Closed-walk bounds for the Kitaev model on a modulated honeycomb lattice, K = (2, 3, 1, 2)

Spins 1/2, with their three Pauli matrices Γ, sit on an infinite honeycomb lattice with a periodic pattern of couplings. Its 2D cell has six sites (A1 to A4, B1, B2), and B2(−1,1) is B2 shifted by (−1,1) cells. Each cell's nine bonds form four symmetry classes:
class 1, K₁ = 2: A1–A2, A3–A4 (making dimers)
class 2, K₂ = 3: B1–B2(−1,1) (making dimers)
class 3, K₃ = 1: A1–B2, A2–B1, A3–B1, A4–B2 (making three-site paths)
class 4, K₄ = 2: A1–A3(1,0), A2–A4(0,1) (making dimers)
A site uses a different Γ for each of its bonds in H = Σ K ΓᵢΓⱼ. Bound the ground-state energy per site, e, without assuming a flux sector.

Bounds are rounded outwards (lower ones down, upper ones up), and any percentage after “over” down. Gaps come from the printed bounds.

Kitaev's mapping turns H into free Majorana fermions with conserved bond signs uᵢⱼ = −uⱼᵢ = ±1. For the best signs, e = −⟨|ε|⟩/2, averaged over the eigenvalues ε of Mᵢⱼ = iKuᵢⱼ. Row sums show |ε| ≤ 5. The moments μₙ = ⟨εⁿ⟩ count closed walks, and odd loops cancel against their reverses. Let w₁, w₂, w₃, w₄, w₅, w₆ be the mean product of iu around these loops, from −1 (π flux) to 1:
w₁: A1–A2–A4(0,1)–B2(0,1)–B1(1,0)–A3(1,0), two hexagons a cell
w₂: A1–A2–B1–A3–A4–B2, one hexagon a cell
w₃: A1–A2–B1–A3–A4–B2–B1(1,−1)–A2(1,−1)–A4(1,0)–A3(1,0), four decagons a cell
w₄: A1–A2–A4(0,1)–B2(0,1)–B1(1,0)–A3(1,0)–A4(1,0)–A2(1,−1)–B1(1,−1)–B2, two decagons a cell
w₅: A1–A2–A4(0,1)–B2(0,1)–A1(0,1)–A3(1,1)–A4(1,1)–A2(1,0)–B1(1,0)–A3(1,0), one decagon a cell
w₆: A1–B2–A4–A3–B1–A2–A4(0,1)–B2(0,1)–B1(1,0)–A3(1,0), two decagons a cell
With ΣK² = 9 at A1 and 11 at B1,
  μ₂ = 29/3
  μ₄ = 139
  μ₆ = 6857/3 + 96w₁ + 8w₂
  μ₈ = 121121/3 + 4480w₁ + (1472/3)w₂
  μ₁₀ = 2236889/3 + 144960w₁ + (57560/3)w₂ + 1280w₃ + 960w₄ + (640/3)w₅ + 160w₆

Cauchy–Schwarz gives e ≥ −√μ₂/2 ≥ −1.5546. An even polynomial that touches t = |ε| from above at 2 and 4 uses more:
  2816 + 1200t² − 48t⁴ + t⁶ − 3456t = (t − 2)²(t − 4)²(44 + 12t + t²) ≥ 0.
Averaging gives 3456⟨|ε|⟩ ≤ 30089/3 + 96w₁ + 8w₂, which is at most 30401/3, at w₁ = 1 and w₂ = 1. So e ≥ −30401/20736 > −1.4661.

For a trial sector, take u = 1 along each bond as listed, but −1 on A2–B1, repeated in every cell. Then w₁ = 1, w₂ = 1, w₃ = 1, w₄ = 1, w₅ = 1 and w₆ = 1, and this sector has μ₄ = 139 and μ₆ = 7169/3. Hölder's inequality gives e ≤ −√(μ₂³/μ₄)/2 ≤ −1.2746, and polynomials under |ε| of degree 8, 12, 16 and 60 give −1.3893, −1.4123, −1.4208 and −1.4339. An uncertified band sum is −1.4346.

Any even polynomial above |ε| on [0, 5] bounds e from below once every loop is given its worst flux. A linear program picks one of each degree, and Sturm's theorem checks it. The last two columns describe the uncertified optimum, and like the gap they use the loop relations.
degree | loop types | e ≥ | with loop relations | relative gap to −1.4339 | touches at t | w₁, w₂, w₃, w₄
2 | 0 | −1.5546 | −1.5546 | 8.4% | 3.1 | –
4 | 0 | −1.4896 | −1.4896 | 3.9% | 2.6, 5.0 | –
6 | 2 | −1.4630 | −1.4630 | 2.0% | 2.1, 4.3 | 1, 1
8 | 2 | −1.4537 | −1.4537 | 1.4% | 1.8, 3.8, 5.0 | 1, 1
10 | 6 | −1.4471 | −1.4471 | 0.92% | 1.5, 3.3, 4.6 | 1, 1, 1, 1
12 | 8 | −1.4439 | −1.4433 | 0.66% | 1.3, 2.9, 4.3, 5.0 | 1, 1, 1, 1
14 | 26 | −1.4414 | −1.4405 | 0.46% | 1.1, 2.7, 4.0, 4.8 | 1, 1, 1, 1
16 | 44 | −1.4405 | −1.4390 | 0.36% | 1.0, 2.5, 3.7, 4.6, 5.0 | 1, 1, 1, 1
18 | 130 | −1.4397 | −1.4379 | 0.28% | 0.9, 2.4, 3.4, 4.3, 4.9 | 1, 1, 1, 1
Two loops of type 1 merge into one of type 5, whose sign is their product. That relation requires 2w₁ − w₅ ≤ 1. Without the relations, the optimum at degree 12 has w₁ = 1 and w₅ = −1, which makes the left side 3.

The best lower bound is the table's entry for degree 18 with loop relations, from a separate polynomial that isn't printed. So −1.4379 ≤ e ≤ −1.4339. At degree 18 with the loop relations, w₁ ≤ 0.73 would force e ≥ −1.4336, so over 86% of those hexagons have zero flux. The 0.004 between the bounds is too wide for this energy argument to fix the sign of w₂ or w₃. Only w₁, w₂ and w₃ were tested in this way.